Random isotopes in a harmonic hyperkagome lattice: the zero-point energy

Atoms of mass 1 on the infinite hyperkagome lattice (corner-sharing triangles in three dimensions) have one displacement x each. A site has 4 neighbours. A bond costs ½K(x_i − x_j)², with K = 1. Independently, with probability 1/2, each atom has its mass multiplied by 4.
Bound the quantum ground-state energy per atom, e, with ħ = 1.

Bounds and ranges, including those in percent, are rounded outwards (lower ends down, upper ends up). Gaps and other percentages come from the printed bounds.

Let ξ = 1 or 1/4 be the factor on an atom's inverse mass, so that ξ_k = ⟨ξᵏ⟩ = 5/8, 17/32, 65/128, 257/512, 1025/2048. With D the force-constant matrix in mass-weighted coordinates, e = ½ tr √D per atom. This is 0.95431 to 0.95437 if every ξ = 1, and 0.47715 to 0.47719 if every ξ = 1/4. It is jointly concave in the ξ's and, as a trace norm, jointly convex in their square roots. By Jensen's inequality, the uniform crystal with ξ = 5/8 gives e ≤ 0.7545, and that with ξ = 9/16 = ⟨√ξ⟩² gives e ≥ 0.7157. The latter is also the energy of two pure domains, up to rounding.

At most μ₀ = 1 mode per atom can have ω > 0. The moments μ_k = tr Dᵏ per atom are sums over closed walks on the atoms. Staying has the weight 4/m, and stepping along a bond −K/m. Using one atom j times brings a factor ξ_j:
μ₁ = 4ξ₁ = 5/2
μ₂ = 16ξ₂ + 4ξ₁² = 161/16
μ₃ = 64ξ₃ + 48ξ₁ξ₂ − 4ξ₁³ = 6075/128
μ₄ = 256ξ₄ + 256ξ₁ξ₃ + 132ξ₂² − 40ξ₁²ξ₂ = 15277/64
μ₅ = 1024ξ₅ + 1280ξ₁ξ₄ + 1360ξ₂ξ₃ − 80ξ₁²ξ₃ − 100ξ₁ξ₂² − 40ξ₁³ξ₂ = 1272075/1024

Now 2e sums ω over the modes, and μ_k sums ω²ᵏ. By Hölder's inequality, e ≤ ½√(μ₀μ₁) ≤ 0.7906 and e ≥ ½√(μ₁³/μ₂) ≥ 0.6230. Polynomials that are nonnegative for ω ≥ 0 and have no odd power beyond ω, summed over the modes, do better:
(ω − 1)²(ω − 2)²(ω² + 6ω + 11) = ω⁶ − 12ω⁴ + 75ω² − 108ω + 44 ≥ 0, so 216e ≤ 44μ₀ + 75μ₁ − 12μ₂ + μ₃, or e ≤ 0.7325.
ω(ω − 1.5)²(ω − 2.5)²(316ω³ + 2528ω² + 7201ω + 7680) = 316ω⁸ − 5597ω⁶ + 36387.25ω⁴ − 129135.9375ω² + 108000ω ≥ 0, so 216000e ≥ 129135.9375μ₁ − 36387.25μ₂ + 5597μ₃ − 316μ₄, or e ≥ 0.6801.

Such polynomials with n double roots need the moments up to μ_2n, and the best roots are Gauss nodes. The moments are exact, from an expansion in the fluctuations of ξ with the listed number of terms.
n | μ_2n/μ_(2n−1) | terms | e ≥ | e ≤ | gap/upper bound | seconds from n − 1 to n
2 | 5.03 | 86 | 0.688 | 0.729 | 5.6% | 0.002
3 | 5.32 | 462 | 0.7064 | 0.7218 | 2.1% | 0.005
4 | 5.47 | 2382 | 0.7117 | 0.7195 | 1.1% | 0.009
5 | 5.57 | 12037 | 0.7148 | 0.7188 | 0.56% | 0.03
6 | 5.63 | 60169 | 0.71631 | 0.71844 | 0.30% | 0.2
8 | 5.72 | 1481510 | 0.71740 | 0.71821 | 0.11% | 7
In all, 0.71740 ≤ e ≤ 0.71821.

The random mixture lies 0.2% to 0.4% above two pure domains, so zero-point motion strictly favours demixing. At other probabilities, with n = 7 or the domains for the lower bound:
probability | μ₁ | μ₂ | e ≥ | e ≤ | excess over domains
0.1 | 3.7 | 17.9225 | 0.90704 | 0.90762 | 0.04% to 0.12%
0.25 | 3.25 | 14.890625 | 0.83615 | 0.83701 | 0.1% to 0.3%
0.75 | 1.75 | 5.515625 | 0.59698 | 0.59838 | 0.08% to 0.33%
0.9 | 1.3 | 2.9225 | 0.52486 (domains) | 0.52593 | at most 0.21%